Bounds without integrals for a particle on the 3-sphere

(a) A particle on the unit 3-sphere has H = −∇² + V with V = −cos θ − 10 cos²θ + 2 cos³θ (ħ²/2m = 1), where θ is the angle from a pole. E₀ is its lowest energy. Enclose E₀ between the extremes of local energies.
(b) As in (a), with V = −2 cos θ − 10 cos²θ + 2 cos³θ.
(c) As in (a), with V = −6 cos θ − 10 cos²θ + 2 cos³θ.

Bounds are rounded outwards (lower ones down, upper ones up). Gaps and percentages come from the rounded numbers as printed.

(a) The ground state has no node, so work among functions of θ alone. Here ∇²ψ = ψ″ + 2ψ′ cot θ, with weight sin²θ. With c = cos θ ∈ [−1, 1], V = 2c³ − 10c² − c.

The positive function φ = exp(−∫W dθ) has the local energy U = Hφ/φ = V + div W − W², where div W = W′ + 2W cot θ. Barta's inequality gives E₀ ≥ inf U. If φ has finite energy, its energy is an average of U, so E₀ ≤ sup U too.

With W = ac sin θ, U = a²c⁴ + 2c³ + (−a² + 4a − 10)c² − c − a, and inf U is largest near a = 2.54. For W = (5c/2) sin θ,
  div W = 10c² − 5/2 and W² = 25c²/4 − 25c⁴/4
  U = 25c⁴/4 + 2c³ − 25c²/4 − c − 5/2
  U + 17/4 = 25c⁴/4 + 2c³ − 25c²/4 − c + 7/4 = (25/4)(c² + 4c/25 − 1/2)² + (4/25)(c + 1)(1 − c) + 11/400 ≥ 0
so E₀ ≥ −17/4 = −4.25.

The same form can make sup U small instead. For W = 2c sin θ,
  div W = 8c² − 2 and W² = 4c² − 4c⁴
  U = 4c⁴ + 2c³ − 6c² − c − 2
  −15/8 − U = −4c⁴ − 2c³ + 6c² + c + 1/8 = (c + 1/12)²[(1 − c)(4c + 16/3) + 11/12] + (47/576 − 7c/216) ≥ 0
so E₀ ≤ −15/8 < −1.87. Here φ is smooth and bounded.

So −4.25 ≤ E₀ ≤ −1.87, a gap of 32% of the zero-point energy (7.46). Numerically (uncertified) E₀ ≈ −3.540. On the same scale the lower bound misses it by 9.5%, and the upper by 22%.

(b) With c = cos θ ∈ [−1, 1], V = 2c³ − 10c² − 2c.

With W = ac sin θ, U = a²c⁴ + 2c³ + (−a² + 4a − 10)c² − 2c − a, and inf U is largest near a = 2.23. For W = 2c sin θ,
  div W = 8c² − 2 and W² = 4c² − 4c⁴
  U = 4c⁴ + 2c³ − 6c² − 2c − 2
  U + 29/6 = 4c⁴ + 2c³ − 6c² − 2c + 17/6 = 4(c² + c/4 − 4/5)² + (3/20)(c − 4/3)² + 1/150 ≥ 0
so E₀ ≥ −29/6 > −4.84.

The same form can make sup U small instead. For W = (5c/2) sin θ,
  div W = 10c² − 5/2 and W² = 25c²/4 − 25c⁴/4
  U = 25c⁴/4 + 2c³ − 25c²/4 − 2c − 5/2
  −9/4 − U = −25c⁴/4 − 2c³ + 25c²/4 + 2c + 1/4 = (c + 1/6)²(c + 1)(19/3 − 25c/4) + (1/16)(c − 49/54)² + 1055/46656 ≥ 0
so E₀ ≤ −9/4 = −2.25. Here φ is smooth and bounded.

With W = (kc² + bc + a) sin θ, U = k²c⁶ + 2bkc⁵ + (2ak + b² − k²)c⁴ + (2ab − 2bk + 5k + 2)c³ + (a² − 2ak − b² + 4b − 10)c² + (−2ab + 3a − 2k − 2)c − a² − b, and inf U is largest near a = 0.586, b = 2.38 and k = −0.923. For W = (−c² + 5c/2 + 1/2) sin θ,
  div W = −5c³ + 10c² + 7c/2 − 5/2 and W² = −c⁶ + 5c⁵ − 17c⁴/4 − 15c³/2 + 5c² + 5c/2 + 1/4
  U = c⁶ − 5c⁵ + 17c⁴/4 + 9c³/2 − 5c² − c − 11/4
  U + 103/25 = (c − 4/5)²[(c + 7/10)²[(1 − c)(19/5 − c) + 2271/4060] + (33/812)(c − 21/550)²] + (219/6875)(c + 3/10)² ≥ 0
so E₀ ≥ −103/25 = −4.12.

The same form can make sup U small instead. For W = (−c²/2 + 19c/20 + 33/20) sin θ,
  div W = −5c³/2 + 19c²/5 + 119c/20 − 19/20 and W² = −c⁶/4 + 19c⁵/20 + 399c⁴/400 − 817c³/200 − 347c²/100 + 627c/200 + 1089/400
  U = c⁶/4 − 19c⁵/20 − 399c⁴/400 + 717c³/200 − 273c²/100 + 163c/200 − 1469/400
  −357/100 − U = (c − 3/4)²[(c − 1/4)²[(c + 1)(7/10 − c/4) + 649/544] + (148/425)(c + 1/64)²] + (1/8)(c − 1/2)² + (381/81920 − 99c/51200) ≥ 0
so E₀ ≤ −357/100 = −3.57. Here φ is smooth and bounded.

So −4.12 ≤ E₀ ≤ −3.57, a gap of 8.8% of the zero-point energy (6.28). Numerically (uncertified) E₀ ≈ −3.722. On the same scale the lower bounds −4.84 and −4.12 miss it by 18% and 6.3%, and the upper bounds −2.25 and −3.57 by 23% and 2.4%.

(c) With c = cos θ ∈ [−1, 1], V = 2c³ − 10c² − 6c.

With W = (bc + a) sin θ, U = b²c⁴ + (2ab + 2)c³ + (a² − b² + 4b − 10)c² + (−2ab + 3a − 6)c − a² − b, and inf U is largest near a = 1.48 and b = 1.18. For W = (4c/3 + 4/3) sin θ,
  div W = 16c²/3 + 4c − 4/3 and W² = −16c⁴/9 − 32c³/9 + 32c/9 + 16/9
  U = 16c⁴/9 + 50c³/9 − 14c²/3 − 50c/9 − 28/9
  U + 169/24 = (c − 3/4)²[(c + 1)(16c/9 + 58/9) + 2/9] + (13/72)(1 − c) ≥ 0
so E₀ ≥ −169/24 > −7.05.

The same form can make sup U small instead. For W = (53/20 − c/10) sin θ,
  div W = −2c²/5 + 159c/20 + 1/10 and W² = −c⁴/100 + 53c³/100 − 561c²/80 − 53c/100 + 2809/400
  U = c⁴/100 + 147c³/100 − 271c²/80 + 62c/25 − 2769/400
  −633/100 − U = (c − 3/5)²[(1 − c)(c/100 + 373/250) + 1207/10000] + (1491/125000 − 281c/25000) ≥ 0
so E₀ ≤ −633/100 = −6.33. Here φ is smooth and bounded.

So −7.05 ≤ E₀ ≤ −6.33, a gap of 9.4% of the zero-point energy (7.62). Numerically (uncertified) E₀ ≈ −6.376. On the same scale the lower bound misses it by 8.8%, and the upper by 0.60%.